Enclosing the natural occupation numbers of HGaO

HGaO is linear, in the order H–Ga–O along z. It has Ga–H = 1.53 Å and Ga–O = 1.65 Å. Ĥ is the Coulomb Hamiltonian of 10 electrons (30 more are frozen) in 9 orbitals: 8σ² 9σ² 10σ² 4π⁴ of Hartree–Fock (RHF) in cc-pVDZ, and the 4 virtual combinations closest to the STO-3G space. Its rounded integrals define a finite-basis problem, not the continuum one. Energies are in mEh, with totals counted from E(RHF) = −1998.599 Eh. The Fock levels are 8σ −1130 (60% on O), 9σ −588 (54% on Ga), 10σ −446 (71% on O), 4π −400 (84% on O), 5π 176 (84% on Ga), 11σ 193 (50% on Ga) and 12σ 719 (62% on Ga). Percentages are uncertified weights of orbitals on atoms and, below, of vectors in excitations i → a of the RHF determinant (only the largest are listed).

ψ is the lowest of 1436 ¹A₁ states (in C₂v), and n₁ ≥ … ≥ n₉ are the eigenvalues of its spin-summed one-electron density matrix. Given sharp floors L under its energy and β under the next level, bound them from the energies E and occupations of trial states φ: Ritz vectors in the Hartree–Fock determinant's Krylov spaces. Bounds are rounded outwards. Widths are taken from the printed bounds; other table entries, intermediate steps and diagnostics use unrounded values.

As an exception, sums of occupations come from their rounded bounds. The margin (±) from Weyl's inequality is rounded up.

The second ¹A₁ level (87% 4π → 5π), rounded down, is β = 134. A verified Cholesky factorization of Ĥ − β plus a rank-one term proves that only ψ lies below it (this step needs the whole matrix, and is not timed below). A converged Temple bound gives L ≈ −99.321495. By Eckart, the angle between φ and ψ has sin²θ ≤ (E − L)/(β − L). Half of any orbital's occupation is a probability, sin²α, and no measurement separates two states by more than their angle, so α moves by at most θ. By min–max this holds for each n_k.

Krylov 4 lies 5.0991 above L, so θ ≤ arcsin √(5.0991/233.321) ≈ 0.1484. Its n₆ = 0.0637 has α = 0.1794, so ψ's lies between 2 sin²(0.1794 − θ) and 2 sin²(0.1794 + θ), in [0.001, 0.208]. Its n₅ = 1.9447 has α = 1.4038, so ψ's lies between 2 sin²(1.4038 − θ) and 2 sin²(1.4038 + θ), in [1.807, 2]. Weyl's inequality with the trace distance gives only n₆ = 0.0637 ± 0.296, which does not even prove it positive. The last column divides by the uncertified true n₆ = 0.0674.
φ | dimension | ms to find φ | E − L | θ ≤ | true θ (uncertified) | n₅ of φ | of ψ | n₆ of φ | of ψ | width/n₆
RHF | 1 | <0.1 | 99.3 | 0.711 | 0.33 | 2 | [1.148, 2] | 0 | [0, 0.852] | 13
Krylov 2 | 2 | 5 | 25.3 | 0.336 | 0.19 | 1.9679 | [1.601, 2] | 0.0338 | [0, 0.404] | 6.0
Krylov 4 | 4 | 9 | 5.10 | 0.149 | 0.097 | 1.9447 | [1.807, 2] | 0.0637 | [0.001, 0.208] | 3.1
Krylov 6 | 6 | 14 | 1.74 | 0.0864 | 0.058 | 1.9422 | [1.870, 1.986] | 0.0703 | [0.020, 0.148] | 1.9
Krylov 8 | 8 | 19 | 0.502 | 0.0464 | 0.032 | 1.9431 | [1.908, 1.970] | 0.0706 | [0.040, 0.109] | 1.0
Krylov 12 | 12 | 29 | 0.0539 | 0.0152 | 0.012 | 1.9442 | [1.933, 1.954] | 0.0684 | [0.057, 0.080] | 0.34
Krylov 16 | 16 | 39 | 0.00365 | 0.00396 | 0.0022 | 1.9451 | [1.9425, 1.9477] | 0.0677 | [0.0648, 0.0706] | 0.086

With Krylov 16's θ ≤ 0.00396:
occupation | φ's natural orbital | in φ | α | in ψ
n₁ | 93% 8σ | 1.9981 | 1.5397 | [1.99753, 1.99853]
n₂ | 98% 9σ | 1.9700 | 1.4481 | [1.9680, 1.9720]
n₃, n₄ | 100% 4π | 1.9469 | 1.4072 | [1.9443, 1.9495]
n₅ | 94% 10σ | 1.9451 | 1.4044 | [1.9425, 1.9477]
n₆ | 97% 11σ | 0.0677 | 0.1850 | [0.0648, 0.0706]
n₇, n₈ | 100% 5π | 0.0556 | 0.1675 | [0.0529, 0.0582]
n₉ | 97% 12σ | 0.0142 | 0.0842 | [0.0128, 0.0156]

The weak occupations, from n₆ on, add up to [0.183, 0.203], while 10 less the others gives [0.182, 0.204]. Between 0.02 and 1.98, a common rule for choosing active orbitals, lie n₂ to n₈, and provably no others. Lowering L by 0.1 would widen n₆ to [0.053, 0.084], by 1 to [0.028, 0.123] and by 10 to [0, 0.288].

Varying Ga–O, with new orbitals, Krylov 16 gives:
Ga–O | E − L | β − L | θ ≤ | n₅ of φ | of ψ | n₆ of φ | of ψ
1.65 Å | 0.00365 | 233 | 0.00396 | 1.9451 (10σ) | [1.9425, 1.9477] | 0.0677 (11σ) | [0.0648, 0.0706]
1.90 Å | 0.0230 | 171 | 0.0117 | 1.9053 (10σ) | [1.895, 1.915] | 0.1057 (11σ) | [0.095, 0.117]
2.20 Å | 0.0997 | 112 | 0.0299 | 1.8417 (10σ) | [1.808, 1.873] | 0.1681 (11σ) | [0.136, 0.203]
2.60 Å | 0.963 | 57 | 0.131 | 1.8150 (10σ) | [1.638, 1.937] | 0.2447 (11σ) | [0.101, 0.439]

So n₆ rises at each step up to 2.20 Å.